Intermediate Hamiltonians for the isochrone potential in two dimensions

In the continuum in two dimensions, H = −½∇² + V(r) (ħ = 1, unit mass), with V(r) = −20/(1 + √(1 + r²)). Bound the lowest level E with m = 0 and with |m| = 1, by splitting off a solvable Coulomb Hamiltonian H₀ and projecting the rest on N functions. Errors, in brackets, are relative to the binding energy.

Bounds are rounded outwards (lower ones down, upper ones up), and the Sturmians' κ and Z in the safe direction. Errors come from the printed numbers; those marked "under" are worst cases, rounded up.

Write H = H₀ + W with W > 0. By Cauchy–Schwarz, W ≥ Σ|i⟩(B⁻¹)ᵢⱼ⟨j| for any N functions, where Bᵢⱼ = ⟨i|1/W|j⟩. Bazley takes H₀'s lowest eigenstates, so the levels are bounded below by those of an N×N matrix, but capped at the first level of H₀ that is left out. Ritz's upper bound uses ⟨i|W|j⟩ in place of B⁻¹. Integrals and eigenvalues are enclosed in interval arithmetic, and errors are measured from the middle of a validated node count's interval. The tables give that matrix's lowest eigenvalue, the cap, and the resulting bounds.

For m = 0, −8.15138787 < E < −8.15138786, and the next level is between −5.630 and −5.629. The base potential −21/r leaves W = 21/r − 20/(1 + √(1 + r²)). H₀'s levels begin −882, −98 and −35.28, and its first two reduced radial functions are √r e^(−42r) and (1 − 28r)√r e^(−14r). In the first, ⟨1/W⟩ ≈ 0.0011535044, whose inverse 866.923 replaces ⟨W⟩ ≈ 1754.002. For N = 2, with normalized functions, B ≈ [[0.001153504, −0.0003879430], [−0.0003879430, 0.008768439]] and B⁻¹ ≈ [[880.018, 38.9347], [38.9347, 115.768]].
N | matrix's lowest | cap | lower | Ritz | lower, next level
1 | −15.077 | −98 | −98.0 (1100%) | 873 (10800%) | −98.0 (1640%)
2 | −32.27 | −35.28 | −35.3 (333%) | 12.7 (256%) | −35.3 (527%)
3 | −32.28 | −18 | −32.3 (296%) | −5.52 (32%) | −18.0 (220%)
4 | −32.28 | −98/9 | −32.3 (296%) | −7.74 (5.0%) | −10.89 (93%)
6 | −32.27 | −882/169 | −32.3 (296%) | −7.92 (2.8%) | −7.19 (28%)
The cap sets the lower bound on E at N = 1 and 2.

Bound Coulomb states are not complete, but the Sturmians Sₙ, which are √r e^(−κr) times Laguerre polynomials orthonormal in the weight 1/r, are. With a base −Z/r, they make H₀ + ½κ² diagonal, with entries κ(n + 0.5) − Z for n = 0, 1, …. Projecting W on Sₙ/r then proves E ≥ −½κ² if that diagonal plus B⁻¹ is positive, and no omitted entry is negative. Any Z ≥ 20 keeps W positive, and Z is taken about as large as the omitted entries allow. The Ritz column uses its own κ, at which −½κ² is its result, with a safety margin of 0.00002%. For N = 1, κ = 14 and Z = 21 give the entries −14 and 0, and B⁻¹ ≈ 20.6372 lifts the first to 6.6. For N = 2, κ = 8.4 and Z = 21 give the entries −16.8, −8.4 and 0. Then B ≈ [[0.04904381, −0.001497528], [−0.001497528, 0.05217863]], and the sum [[3.60782, 0.585705], [0.585705, 10.7817]] has determinant 39.
N | κ | Z | lower | Sturmian Ritz | time
1 | 14 | 21 | −98.0 (1100%) | −4.83 (41%) | 60 ms
2 | 8.4 | 21 | −35.3 (333%) | −7.44 (8.7%) | 0.2 s
3 | 6 | 21 | −18.00 (121%) | −8.056 (1.2%) | 0.4 s
4 | 4.67 | 21 | −10.91 (34%) | −8.1470 (0.054%) | 0.5 s
6 | 4.03767057 | 26.2 | −8.1513919 (0.000050%) | −8.1513862 (0.000020%) | 0.9 s
From below, three Sturmians beat the best result with six bound states.

For |m| = 1, −6.64103742 < E < −6.64103740, and the next level is between −4.74684 and −4.74683. With the base −21/r, H₀'s levels begin −98, −35.28 and −18, and its first two reduced radial functions are r^(3/2) e^(−14r) and (1 − 28r/5)r^(3/2) e^(−42r/5). In the first, ⟨1/W⟩ ≈ 0.00743842, whose inverse 134.437 replaces ⟨W⟩ ≈ 186.062. For N = 2, with normalized functions, B ≈ [[0.00743842, −0.00313501], [−0.00313501, 0.0263449]] and B⁻¹ ≈ [[141.536, 16.8426], [16.8426, 39.9623]].
N | matrix's lowest | cap | lower | Ritz | lower, next level
1 | 36.44 | −35.28 | −35.3 (432%) | 88.1 (1430%) | −35.3 (644%)
2 | −1.602 | −18 | −18.0 (171%) | 1.21 (118%) | −18.0 (279%)
3 | −6.151 | −98/9 | −10.89 (64%) | −5.68 (14%) | −10.89 (129%)
4 | −6.63775 | −882/121 | −7.29 (9.8%) | −6.612 (0.44%) | −7.29 (54%)
6 | −6.641993 | −3.92 | −6.64200 (0.014%) | −6.64015 (0.013%) | −4.7479 (0.022%)
The cap sets the lower bound on E at N = 1, 2, 3 and 4.

The deeper base −27/r, tuned for N = 6, has the levels −162, −58.32 and −1458/49. In its lowest state, ⟨1/W⟩ ≈ 0.004339025, whose inverse 230.467 replaces ⟨W⟩ ≈ 314.038. For N = 2, with normalized functions, B ≈ [[0.00433903, −0.00173103], [−0.00173103, 0.0143315]] and B⁻¹ ≈ [[242.134, 29.2461], [29.2461, 73.3089]].
N | matrix's lowest | cap | lower | Ritz | lower, next level
1 | 68.47 | −58.32 | −58.4 (779%) | 153 (2400%) | −58.4 (1130%)
2 | 3.79 | −1458/49 | −29.8 (349%) | 8.1 (222%) | −29.8 (528%)
3 | −4.866 | −18 | −18.0 (171%) | −4.03 (39%) | −18.0 (279%)
4 | −6.466 | −1458/121 | −12.05 (81%) | −6.32 (4.8%) | −12.05 (154%)
6 | −6.641589 | −6.48 | −6.64159 (0.0083%) | −6.64051 (0.0079%) | −6.48 (37%)
The cap sets the lower bound on E at N = 1, 2, 3 and 4.

With Sturmians, the entries are κ(n + 1.5) − Z. For N = 1, κ = 8.4 and Z = 21 give the entries −8.4 and 0, and B⁻¹ ≈ 19.1906 lifts the first to 11. For N = 2, κ = 6 and Z = 21 give the entries −12, −6 and 0. Then B ≈ [[0.05412696, −0.004189171], [−0.004189171, 0.05939062]], and the sum [[6.57649, 1.31031], [1.31031, 10.9301]] has determinant 70.
N | κ | Z | lower | Sturmian Ritz | time
1 | 8.4 | 21 | −35.3 (432%) | −4.50 (32%) | 70 ms
2 | 6 | 21 | −18.0 (171%) | −6.16 (7.2%) | 0.3 s
3 | 4.67 | 21 | −10.91 (64%) | −6.588 (0.80%) | 0.4 s
4 | 3.82 | 21 | −7.30 (9.9%) | −6.6398 (0.019%) | 0.8 s
6 | 3.644458098 | 27.3 | −6.641037415 (under 3×10⁻⁷%) | −6.6410360 (0.000021%) | 1.1 s
From below, six Sturmians beat the best result with six bound states.